Sums of squares for a spin-½ chain of period two with YYX and ZX terms

Each cell n ∈ ℤ has two spins ½, with Pauli matrices (Xₙ, Yₙ, Zₙ) and (X′ₙ, Y′ₙ, Z′ₙ), and

H = Σₙ [−Y′ₙYₙ₊₁X′ₙ₊₁ + 0.5 Z′ₙXₙ₊₁ − 1.5 ZₙX′ₙ].

Bound the ground-state energy per cell, e, by writing H as a constant plus squares.

Bounds are rounded outwards (lower ones down, upper ones up), but values after ≈ are rounded to the nearest. Gaps come from the printed numbers, unless stated otherwise.

Term by term, e ≥ −3. Anticommuting terms do better: (−Y′₁Y₂X′₂ + 0.5Z′₂X₃ − 1.5Z₂X′₂)² = 3.5, so e ≥ −√3.5 ≥ −1.871.

A square A†A has a nonnegative mean, and a Pauli string's lies in [−1, 1]. Write ≃ for equality once summed over translates.
A = 11 − 9Z₂X′₂ + 3Z′₂X₃ − 6Y′₁Y₂X′₂ has A†A = 247 − 198Z₂X′₂ + 66Z′₂X₃ − 132Y′₁Y₂X′₂ ≃ 247 − 198Z₁X′₁ + 66Z′₁X₂ − 132Y′₁Y₂X′₂.
The summand of H is then ≃ (1/132) A†A − 247/132, so e ≥ −247/132 ≈ −1.8712. That does no better than the anticommuting sets.

Matrix-product states of bond dimension χ give e ≤ −1.828826 (χ = 2) and −1.828905 (χ = 4 to 32). The best product state found has −1.500000, which puts the correlation energy at about 0.328905. Gaps to −1.828905 below are fractions of that.

A semidefinite program finds the best squares built from all strings, of limited length, in a window of sites (ordered 1, 1′, 2, …), with leftover terms of H bounded by their size:

most factors | most sites spanned | window | strings | e ≥ | gap | time
1 | 1 | 4 | 13 | −3 | 356% | 0.01 s
1 | 1 | 12 | 37 | −3 | 356% | 0.01 s
2 | 2 | 4 | 40 | −2.002 | 53% | 0.01 s
2 | 2 | 10 | 112 | −1.866 | 11% | 0.04 s
2 | 3 | 6 | 100 | −1.865 | 11% | 0.04 s
3 | 3 | 4 | 112 | −2.00001 | 52% | 0.03 s
3 | 3 | 6 | 208 | −1.82956 | 0.20% | 0.1 s
2 | 3 | 10 | 184 | −1.858 | 8.8% | 0.07 s
3 | 3 | 8 | 304 | −1.828983 | 0.024% | 0.2 s
3 | 3 | 12 | 496 | −1.828948 | 0.013% | 0.7 s
3 | 4 | 6 | 397 | −1.82953 | 0.19% | 0.2 s
4 | 4 | 6 | 640 | −1.82953 | 0.19% | 0.7 s
4 | 4 | 8 | 1024 | −1.828909 | 0.0012% | 2 s

So −1.828909 ≤ e ≤ −1.828905. The lower bound comes from the row (4, 4, 8), by a separate certificate that is not printed. The row (3, 3, 8) falls from −1.828983 to −1.828998 when the squares may not use Zₙ anywhere. Dropping X′ₙ, Y′ₙXₙ₊₁, Z′ₙXₙ₊₁, Z′ₙYₙ₊₁X′ₙ₊₁, the identity, Y′ₙYₙ₊₁ or ZₙX′ₙ alone widens its unrounded gap by under 15%. Other strings, which it uses no more than these, were not tested.

uncertified mean | best row's optimum | trial state
Y′ₙYₙ₊₁X′ₙ₊₁ | 0.383 | 0.383
Z′ₙXₙ₊₁ | −0.405 | −0.405
ZₙX′ₙ | 0.829 | 0.829